Barta's bound for the XXZ model on a polyhedron of 4 triangles, 4 quadrilaterals and 4 hexagons

For 16 spins 1/2, H = Σ (−SᵢˣSⱼˣ − SᵢʸSⱼʸ + SᵢᶻSⱼᶻ) over 26 bonds: the path 1–2–…–16, 1–10, 1–11, 2–4, 3–13, 5–9, 5–13, 6–8, 7–16, 9–12, 12–15, 14–16. Bound the lowest energy E with total Sᶻ = 0, and the step from E to the lowest energy with Sᶻ = 1.

Bounds are rounded outwards (lower ones down, upper ones up) unless marked “about”. Errors and the step's range come from the printed bounds.

Every exchange element is −1/2, though the graph has odd loops, so E ≥ min Hψ/ψ for any ψ > 0 on the 12,870 configurations with 8 spins down. If a counts antiparallel bonds, ψ = 1 has Hψ/ψ = 6.5 − a. As a is at most 22 and averages 26×2×8×8/(16×15) = 208/15, −15.5 ≤ E ≤ −7.366.

Take ψ = tᵃ with t = 1.24. Exchanging an antiparallel bond's spins adds −½t^(the change in a) to the diagonal energy. The worst configuration at each a:
a | configurations | down spins of the worst | Hψ/ψ
22 | 8 | {1,3,5,7,8,10,12,14} | −4.5 − ½(2 + 8t⁻² + 4t⁻³ + 4t⁻⁵ + 4t⁻⁶) ≥ −10.383
20 | 124 | {1,3,4,6,7,9,12,14} | −3.5 − ½(1 + 6t⁻¹ + 10t⁻² + 2t⁻³ + t⁻⁴) ≥ −10.408
19 | 96 | {1,3,4,6,7,10,12,14} | −3 − ½(3t + 3 + t⁻¹ + 8t⁻² + 2t⁻³ + t⁻⁴ + t⁻⁵) ≥ −10.272
18 | 600 | {2,3,6,7,9,10,12,14} | −2.5 − ½(t² + t + 6 + 4t⁻¹ + 5t⁻² + t⁻³) ≥ −10.390
17 | 848 | {3,4,6,7,10,11,12,14} | −2 − ½(t² + 3t + 7 + 2t⁻¹ + 3t⁻² + t⁻³) ≥ −10.174
16 | 1526 | {3,4,6,8,10,11,14,15} | −1.5 − ½(8t + 8) ≥ −10.460
15 | 2080 | {3,4,7,8,10,11,13,14} | −1 − ½(4t² + 4t + 7) ≥ −10.056
14 | 1992 | {1,3,5,6,7,10,13,14} | −0.5 − ½(t⁶ + 3t² + 2t + 8) ≥ −9.865
13 | 2016 | {1,3,5,6,7,11,12,13} | −½(t⁵ + t³ + 5t² + t + 5) ≥ −9.384
12 | 1548 | {1,3,6,7,8,11,12,13} | 0.5 − ½(t⁴ + 4t³ + 4t² + 3) ≥ −9.071
11 | 960 | {3…7,11,12,13} | 1 − ½(t⁵ + t⁴ + t³ + 7t² + 1) ≥ −8.483
10 | 552 | {3,4,5,8,9,11,12,13} | 1.5 − ½(2t⁵ + 2t³ + 4t² + 2) ≥ −7.414
9 | 304 | {1,2,3,4,7,8,9,10} | 2 − ½(t⁵ + t⁴ + t³ + 5t² + 1) ≥ −5.946
8 | 168 | {3,4,5,9…13} | 2.5 − ½(4t⁵ + 4t²) ≥ −6.439
7 | 32 | {1…6,10,11} | 3 − ½(t⁵ + 2t³ + 4t²) ≥ −3.448
6 | 16 | {2…9} | 3.5 − ½(4t⁴ + 2t³) ≥ −3.136
So E ≥ −10.460. Raising t worsens the row a = 16, and lowering it a = 20. Numerically, those values of a hold 17% and 14% of the true state's weight.

For comparison, H is half the sum of the stars of 3 and 4 bonds around every site, with the minima −(3 + 2)/4 and −(4 + 2)/4, so E ≥ ½(−12×1.25 − 4×1.5) = −10.5.

The eigenvector certifies −9.34057 ≤ E ≤ −9.34056. Barta's and Rayleigh's bounds, each optimized, with parameters counted after symmetry and errors relative to that upper end:
  tᵃ (1 parameter): −10.444 (12%) and −9.144 (2.1%)
  a factor per bond (5 parameters, 0.1 s): −10.167 (8.8%) and −9.223 (1.3%)
  + pairs at distance 2 (11 parameters, 0.1 s): −9.775 (4.7%) and −9.310 (0.33%)
  + all pairs (17 parameters, 0.2 s): −9.700 (3.8%) and −9.320 (0.22%)
Rayleigh's best t is about 1.362, and at its unrounded value Barta's bound is about −11.8.

With 7 spins down, such functions give [−9.516, −9.069]. So by them alone the step lies between −9.516 + 9.32 = −0.196 and −9.069 + 9.7 = 0.631, which doesn't even show its sign. That sector's eigenvector certifies [−9.09426, −9.09425], and the two eigenvectors narrow the difference to [0.2463, 0.24632].